Testing a bound from the variance for a sextic single well

(a) A particle on the line has H = −d²/dx² + V with V = x⁶ + x² − x/2 (ħ²/2m = 1). E₀ is its lowest energy. The state ψ = φ = e^(−x²) has mean energy η and variance σ². Let C = η − σ²/4, which is Temple's formula with the gap above φ in the harmonic problem whose lowest state is φ. Prove or refute the claim E₀ ≥ C.
(b) A particle on the line has H = −d²/dx² + V with V = 2x⁶ + x² − x/2 (ħ²/2m = 1). The state ψ = φ = e^(−3x²/2) has mean energy η and variance σ². Let C = η − σ²/6, which is Temple's formula with the gap above φ in the harmonic problem whose lowest state is φ. The rest is as in (a).
(c) A particle on the line has H = −d²/dx² + V with V = 4x⁶ + x² − x/2 (ħ²/2m = 1). The state ψ = φ = e^(−3x²/2) has mean energy η and variance σ². Let C = η − σ²/6, which is Temple's formula with the gap above φ in the harmonic problem whose lowest state is φ. The rest is as in (a).

Bounds are rounded outwards (lower ones down, upper ones up), and in the proof C is rounded towards E₀. Percentages come from the rounded numbers as printed.

(a) For ψ = φ = e^(−x²), (H − 1)ψ = (x⁶ − 3x² − x/2 + 1)φ. Averaging over the normalized φ², x is Gaussian with mean 0 and variance 1/4, so ⟨x⟩ = 0, ⟨x²⟩ = 1/4, ⟨x³⟩ = 0, ⟨x⁴⟩ = 3/16, ⟨x⁶⟩ = 15/64, ⟨x⁷⟩ = 0, ⟨x⁸⟩ = 105/256 and ⟨x¹²⟩ = 10395/4096. Then
  (ψ, (H − 1)ψ) = ⟨x⁶ − 3x² − x/2 + 1⟩ = 15/64 − 3/4 + 1 = 31/64
  ‖(H − 1)ψ‖² = ⟨x¹² − 6x⁸ − x⁷ + 2x⁶ + 9x⁴ + 3x³ − 23x²/4 − x + 1⟩ = 10395/4096 − 315/128 + 15/32 + 27/16 − 23/16 + 1 = 7355/4096
so η = 1 + 31/64 = 95/64 and σ² = 7355/4096 − (31/64)² = 3197/2048. So C = 95/64 − (3197/2048)/4 = 8963/8192 < 1.095. Temple's inequality would need a proof that the rest of the spectrum lies above 95/64 + 4 = 351/64.

For real W(x), integrating ‖ψ′ + Wψ‖² by parts gives H = A†A + U, with A = d/dx + W and U = V + W′ − W². As A†A ≥ 0, E₀ ≥ inf U, and a number lies under U if the difference can be written with no negative term. With W = bx³ + ax, U = (1 − b²)x⁶ − 2abx⁴ + (−a² + 3b + 1)x² − x/2 + a, and inf U is largest near a = 1.23 and b = 0.590. For W = 3x³/5 + 6x/5,
  W′ = 9x²/5 + 6/5 and W² = 9x⁶/25 + 36x⁴/25 + 36x²/25
  U = 16x⁶/25 − 36x⁴/25 + 34x²/25 − x/2 + 6/5
  U − 17/15 = 16x⁶/25 − 36x⁴/25 + 34x²/25 − x/2 + 1/15 = (x − 1)²[(16/25)(x² + x − 1/4)² + 4x²/25 + 17/760] + (27/152)(x − 7/45)² ≥ 0
so E₀ ≥ 17/15 > 1.133. That exceeds C, so the claim is true here. From above, E₀ ≤ η.

So 1.133 ≤ E₀ ≤ 1.485, a gap of 24% of the zero-point energy (1.48). Numerically (uncertified) E₀ ≈ 1.4166. On the same scale the lower bound misses it by 19%, and the upper by 4.6%. C ≈ 1.0941 lies below the numerical E₀ by 22% of that scale. The next level is near 5.03, against η ≈ 1.48.

(b) For ψ = φ = e^(−3x²/2), (H − 2)ψ = (2x⁶ − 8x² − x/2 + 1)φ. Averaging over the normalized φ², x is Gaussian with mean 0 and variance 1/6, so ⟨x⟩ = 0, ⟨x²⟩ = 1/6, ⟨x³⟩ = 0, ⟨x⁴⟩ = 1/12, ⟨x⁶⟩ = 5/72, ⟨x⁷⟩ = 0, ⟨x⁸⟩ = 35/432 and ⟨x¹²⟩ = 385/1728. Then
  (ψ, (H − 2)ψ) = ⟨2x⁶ − 8x² − x/2 + 1⟩ = 5/36 − 4/3 + 1 = −7/36
  ‖(H − 2)ψ‖² = ⟨4x¹² − 32x⁸ − 2x⁷ + 4x⁶ + 64x⁴ + 8x³ − 63x²/4 − x + 1⟩ = 385/432 − 70/27 + 5/18 + 16/3 − 21/8 + 1 = 329/144
so η = 2 − 7/36 = 65/36 and σ² = 329/144 − (7/36)² = 182/81. So C = 65/36 − (182/81)/6 = 1391/972 < 1.432. Temple's inequality would need a proof that the rest of the spectrum lies above 65/36 + 6 = 281/36.

With W = kx³ + bx + a, U = (2 − k²)x⁶ − 2bkx⁴ − 2akx³ + (−b² + 3k + 1)x² − (2ab + 1/2)x + b − a², and inf U is largest near a = −0.121, b = 1.53 and k = 0.721. For W = 2x³/3 + 3x/2 − 1/8,
  W′ = 2x² + 3/2 and W² = 4x⁶/9 + 2x⁴ − x³/6 + 9x²/4 − 3x/8 + 1/64
  U = 14x⁶/9 − 2x⁴ + x³/6 + 3x²/4 − x/8 + 95/64
  U − 22/15 = (x − 3/4)²[(14/9)(x² + 3x/4 − 1/12)² + (1/108)(x − 3/4)² + 77/10368] + (1/16)(x + 7/32)² + 377/245760 ≥ 0
so E₀ ≥ 22/15 > 1.466. That exceeds C, so the claim is true here.

Upper bound. The mean energy of any trial state is at least E₀. Take ψ = φ = e^(−5x²/4), so that ψ′/φ = −5x/2. Averaging over the normalized φ², x is Gaussian with mean 0 and variance 1/5, so ⟨x⟩ = 0, ⟨x²⟩ = 1/5 and ⟨x⁶⟩ = 3/25. Then
  kinetic = ⟨25x²/4⟩ = 5/4
  potential = ⟨2x⁶ + x² − x/2⟩ = 6/25 + 1/5 = 11/25
and E₀ ≤ 5/4 + 11/25 = 169/100 = 1.69.

So 1.466 ≤ E₀ ≤ 1.690, a gap of 13% of the zero-point energy (1.66). Numerically (uncertified) E₀ ≈ 1.5956. On the same scale the lower bound misses it by 7.8%, and the upper by 5.7%. C ≈ 1.4311 lies below the numerical E₀ by 9.9% of that scale. The next level is near 5.75, against η ≈ 1.81.

(c) For ψ = φ = e^(−3x²/2), (H − 2)ψ = (4x⁶ − 8x² − x/2 + 1)φ. Averaging over the normalized φ², x is Gaussian with mean 0 and variance 1/6, so ⟨x⟩ = 0, ⟨x²⟩ = 1/6, ⟨x³⟩ = 0, ⟨x⁴⟩ = 1/12, ⟨x⁶⟩ = 5/72, ⟨x⁷⟩ = 0, ⟨x⁸⟩ = 35/432 and ⟨x¹²⟩ = 385/1728. Then
  (ψ, (H − 2)ψ) = ⟨4x⁶ − 8x² − x/2 + 1⟩ = 5/18 − 4/3 + 1 = −1/18
  ‖(H − 2)ψ‖² = ⟨16x¹² − 64x⁸ − 4x⁷ + 8x⁶ + 64x⁴ + 8x³ − 63x²/4 − x + 1⟩ = 385/108 − 140/27 + 5/9 + 16/3 − 21/8 + 1 = 571/216
so η = 2 − 1/18 = 35/18 and σ² = 571/216 − (1/18)² = 1711/648. So C = 35/18 − (1711/648)/6 = 5849/3888 < 1.505. Temple's inequality would need a proof that the rest of the spectrum lies above 35/18 + 6 = 143/18.

With W = bx³ + ax, U = (4 − b²)x⁶ − 2abx⁴ + (−a² + 3b + 1)x² − x/2 + a, and inf U is largest near a = 1.61 and b = 1.19. For W = 9x³/8 + 13x/8,
  W′ = 27x²/8 + 13/8 and W² = 81x⁶/64 + 117x⁴/32 + 169x²/64
  U = 175x⁶/64 − 117x⁴/32 + 111x²/64 − x/2 + 13/8
  U − 951/625 = (x − 4/5)²[(175/64)(x² + 4x/5 − 1/20)² + (15/128)(x − 2/15)² + 7811/76800] + (163/800)(x − 2/5)² ≥ 0
so E₀ ≥ 951/625 > 1.521. That exceeds C, so the claim is true here.

Upper bound. Take ψ = φ = e^(−3x²/2), so that ψ′/φ = −3x. Averaging over the normalized φ², x is Gaussian with mean 0 and variance 1/6, so ⟨x⟩ = 0, ⟨x²⟩ = 1/6 and ⟨x⁶⟩ = 5/72. Then
  kinetic = ⟨9x²⟩ = 3/2
  potential = ⟨4x⁶ + x² − x/2⟩ = 5/18 + 1/6 = 4/9
and E₀ ≤ 3/2 + 4/9 = 35/18 < 1.945.

So 1.521 ≤ E₀ ≤ 1.945, a gap of 23% of the zero-point energy (1.88). Numerically (uncertified) E₀ ≈ 1.8198. On the same scale the lower bound misses it by 16%, and the upper by 6.7%. C ≈ 1.5044 lies below the numerical E₀ by 17% of that scale. The next level is near 6.64, against η ≈ 1.94.